Be³⁺ in a three-quarter ball: local-energy bounds

In atomic units, H = −½∇² − 4/r acts in the 3D continuum region r < 0.25, 0 < φ < 3π/2, with ψ = 0 at r = 0.25 and ψ = 0 on the flat part of the boundary. The wave function is regular at r = 0. Bound E, the lowest level with the angular factor (sin θ)^(2/3) sin(2φ/3), from both sides. Levels are counted within that sector.

Bounds, including intermediate ones, are rounded outwards (lower ones down, upper ones up). Gaps and shortfalls come from the printed numbers.

Removing the wall at r = 0.25 lowers every level, to the Coulomb level n = 2/3 + 1 = 5/3, so E ≥ −4²/(2·(5/3)²) = −2.880. A share 0.15 of the kinetic energy holds −4/r above its level n = 5/3, −2.88/0.15. The other 0.85 sees the empty cavity, whose lowest level exceeds 131.5, so E ≥ 0.85·131.5 − 2.88/0.15 ≥ 92.57. The tangent 4/r ≤ (13/72)/r² + 288/13 turns the empty cavity's Bessel order 7/6 into 1. That function's first positive zero exceeds 3.831, so E ≥ 3.831²/0.125 − 288/13 ≥ 95.25.

The angular factor is an eigenfunction of the angular Laplacian with eigenvalue −10/9. Put r = 0.25x and write the radial function as r^(2/3) f(x). On 0 < x < 1,
  Hf = [−24x f″ − 80f′ − 48f]/(3x).
The boundary condition is f(1) = 0. If f > 0 inside, E lies between the extremes of the local energy e = Hf/f (Barta). For e to stay finite, f needs f′(0) = −(3/5)f(0) (the cusp) and f″(1) = −(10/3)f′(1).

For f = a₀ + a₁x + a₂x² + a₃x³ that means 3a₀ + 5a₁ = 0, a₀ + a₁ + a₂ + a₃ = 0 and 5a₁ + 13a₂ + 24a₃ = 0, so f = 55 − 33x − 63x² + 41x³ = (1 − x)(55 + 22x − 41x²). Then e = (4896 + 656x)/(55 + 22x − 41x²), which is least near x = 0.18 and greatest at x = 1, so 87.0 ≤ E ≤ 1388/9.

Degree 4 allows:
  f = (1 − x)(5 + 2x − 5x² + x³) = 5 − 3x − 7x² + 6x³ − x⁴,
  f′ = −3 − 14x + 18x² − 4x³,
  f″ = −14 + 36x − 12x²,
  3x·Hf = 1600x − 1968x² + 320x³ + 48x⁴,
  e = (1600 − 368x − 48x²)/(15 + 6x − 15x² + 3x³).
Expand both polynomials in x^j(1 − x)^(3 − j):
j | numerator | denominator | ratio
0 | 1600 | 15 | 106.7
1 | 4432 | 51 | 86.9
2 | 4016 | 42 | 95.6
3 | 1184 | 9 | 131.6
The denominators are positive, so f has no other zero and e is a weighted mean of the ratios. Rows 1 and 3 prove 86.9 ≤ E ≤ 131.6.

Degree 8 does better:
  f = (1 − x)(580 + 232x − 519x² − 155x³ + 180x⁴ + 58x⁵ − 59x⁶ + 10x⁷) = 580 − 348x − 751x² + 364x³ + 335x⁴ − 122x⁵ − 117x⁶ + 69x⁷ − 10x⁸,
  f′ = −348 − 1502x + 1092x² + 1340x³ − 610x⁴ − 702x⁵ + 483x⁶ − 80x⁷,
  f″ = −1502 + 2184x + 4020x² − 2440x³ − 3510x⁴ + 2898x⁵ − 560x⁶,
  3x·Hf = 172912x − 103728x² − 221152x³ + 91280x⁴ + 146256x⁵ − 102576x⁶ + 16528x⁷ + 480x⁸,
  e = (172912 + 69184x − 151968x² − 60688x³ + 85568x⁴ − 17008x⁵ − 480x⁶)/(1740 + 696x − 1557x² − 465x³ + 540x⁴ + 174x⁵ − 177x⁶ + 30x⁷).
Expand both polynomials in x^j(1 − x)^(7 − j):
j | numerator | denominator | ratio
0 | 172912 | 1740 | 99.3747
1 | 1279568 | 12876 | 99.3762
2 | 3894288 | 39159 | 99.4481
3 | 6269152 | 63090 | 99.3684
4 | 5758736 | 57930 | 99.4085
5 | 3024800 | 30414 | 99.4542
6 | 845104 | 8502 | 99.4006
7 | 97520 | 981 | 99.4088
Rows 3 and 5, rounded outwards, prove 99.3683 ≤ E ≤ 99.4542. Subdivision sharpens that to 99.3747 ≤ E ≤ 99.4190, with e least at x = 0.

The next level in the sector is Δ ≈ 281 higher. Polynomials fitted to flatten e about a numerical solution's energy, checked exactly, give:
degree | lower | upper | gap/Δ | seconds
5 | 97.9 | 101.0 | 0.011 | 0.007
7 | 99.383 | 99.438 | 2.0e-4 | 0.01
9 | 99.41016 | 99.41072 | 2.0e-6 | 0.02
11 | 99.4104383 | 99.4104422 | 1.4e-8 | 0.02

At E ≈ 99.41 the eigenfunction's series begins 1 − 0.6x − 1.30x² + 0.628x³ + 0.586x⁴ − 0.245x⁵, and f/580 begins 1 − 0.6x − 1.29x² + 0.628x³ + 0.578x⁴ − 0.210x⁵. The printed f of degree 8 has ⟨r⟩ ≈ 0.1382, against 0.1382 for the eigenfunction (both uncertified). Its bounds are 1.6e-4 Δ apart, while its mean energy agrees with E to 1e-8 Δ. The comparison bounds fall short of the best upper bound by 0.36 Δ (free atom), 0.024 Δ (shared kinetic energy) and 0.015 Δ (inverse-square tangent).

The sector's lowest level of H + gr² is concave in g, with slope ⟨r²⟩. Local-energy bounds put it above 101.4894 at g = 100, above 97.3222 at g = −100 and below 99.4105 at g = 0. The two chords give 0.020789 ≤ ⟨r²⟩ ≤ 0.020883.